A two-electron InSb quantum dot in a magnetic field

Two electrons move in a continuous plane with ħω₀ = 10 meV of parabolic confinement and a perpendicular field of 0.3 T. InSb is modelled by one band with m* = 0.014, dielectric constant 16.8 and |g*| = 51, taking 1 hartree = 27211.4 meV and μ_B = 0.057884 meV/T as exact. Is the ground state a singlet or a triplet?

Bounds on ε, on energies and on the fields at which levels change order are rounded outwards (lower ones down, upper ones up). Percentages come from the printed bounds.

In meV, ½ħω_c = 0.057884 × 0.3/0.014 = 1.240371, ħω = √(10² + 1.240371²) = 10.07663, and the effective hartree is 27211.4 × 0.014/16.8² = 1.349772. So the relative motion is p² + r²/4 + λ/r with λ = √(1.349772/10.07663) = 0.3659928. If λ/r raises its lowest level of angular momentum m by ε, the energy is 10.07663(2 + m + ε) − 1.240371m, less 51 × 0.057884 × 0.3 = 0.885625 for the triplets of odd m. Only m ≥ 0 can win.

In the free state, Bazley gives ε ≥ min(λ/⟨r⟩, 2), and first order ε ≤ λ⟨r⟩/(2m + 1). The tangent 1/r ≥ 3/2a − r²/2a³ leaves an oscillator.
m | ⟨r⟩ | Bazley | a | tangent | first order
0 | √(π/2) | 0.292 | 1.5 | 0.3660 + 1(√0.7831 − 1), so 0.250 | 0.459
1 | (3/2)√(π/2) | 0.194 | 2 | 0.2745 + 2(√0.9085 − 1), so 0.180 | 0.230
2 | (15/8)√(π/2) | 0.155 | 2.5 | 0.2196 + 3(√0.9532 − 1), so 0.148 | 0.173

Now let f be that state times n powers of r. Rayleigh–Ritz gives upper bounds, and the inner projection λ/r ≥ λ|g⟩⟨g|r|g⟩⁻¹⟨g|, on the functions g = (free Hamiltonian − energy)f, gives lower ones.
m | at λ = 0 | simple bounds | n = 8
0 | 20.153 | [23.095, 24.779] | [24.36143, 24.36144]
1 | 28.104 | [30.058, 30.422] | [30.37211, 30.37212]
2 | 37.826 | [39.387, 39.570] | [39.54428, 39.54429]
The tangent at a = 2.9 puts m = 3 above 47.074 even with the Zeeman term, and rises by about 8.7 for each further m. So the ground state is the m = 0 singlet, with the m = 1 triplet 6.01067 to 6.01069 meV higher. The simple bounds already decide among the listed m.

The first five m have these energies at other fields, where a higher m may lie lower.
B (T) | ħω | λ | m = 0 | m = 1 | m = 2 | m = 3 | m = 4
0 | √(100 + 0²) = 10.00 | 0.3674 | [24.190, 24.191] | [32.259, 32.260] | [41.711, 41.712] | [51.431, 51.432] | [61.254, 61.255]
0.075 | √(100 + 0.31009²) = 10.005 | 0.3673 | [24.201, 24.202] | [31.742, 31.743] | [41.111, 41.112] | [50.304, 50.305] | [60.043, 60.044]
0.15 | √(100 + 0.6202²) = 10.02 | 0.3670 | [24.233, 24.234] | [31.256, 31.257] | [40.550, 40.551] | [49.225, 49.226] | [58.890, 58.891]
0.45 | √(100 + 1.861²) = 10.17 | 0.3643 | [24.572, 24.573] | [29.604, 29.605] | [38.691, 38.692] | [45.391, 45.392] | [54.852, 54.853]
0.6 | √(100 + 2.4807²) = 10.303 | 0.3619 | [24.865, 24.866] | [28.951, 28.952] | [37.988, 37.989] | [43.755, 43.756] | [53.169, 53.170]
0.9 | √(100 + 3.721²) = 10.67 | 0.3557 | [25.680, 25.681] | [27.966, 27.967] | [37.006, 37.007] | [41.008, 41.009] | [50.431, 50.432]

These selected pairs of levels provably change order:
m | n | between (T) | width/upper end | time
0 and 1 | 2 | 1.306 and 1.332 | 2.0% | 0.28 s
0 and 1 | 3 | 1.3111 and 1.3133 | 0.17% | 0.30 s
0 and 1 | 4 | 1.31144 and 1.31165 | 0.016% | 0.28 s
0 and 1 | 6 | 1.31146 and 1.31147 | 0.00076% | 0.26 s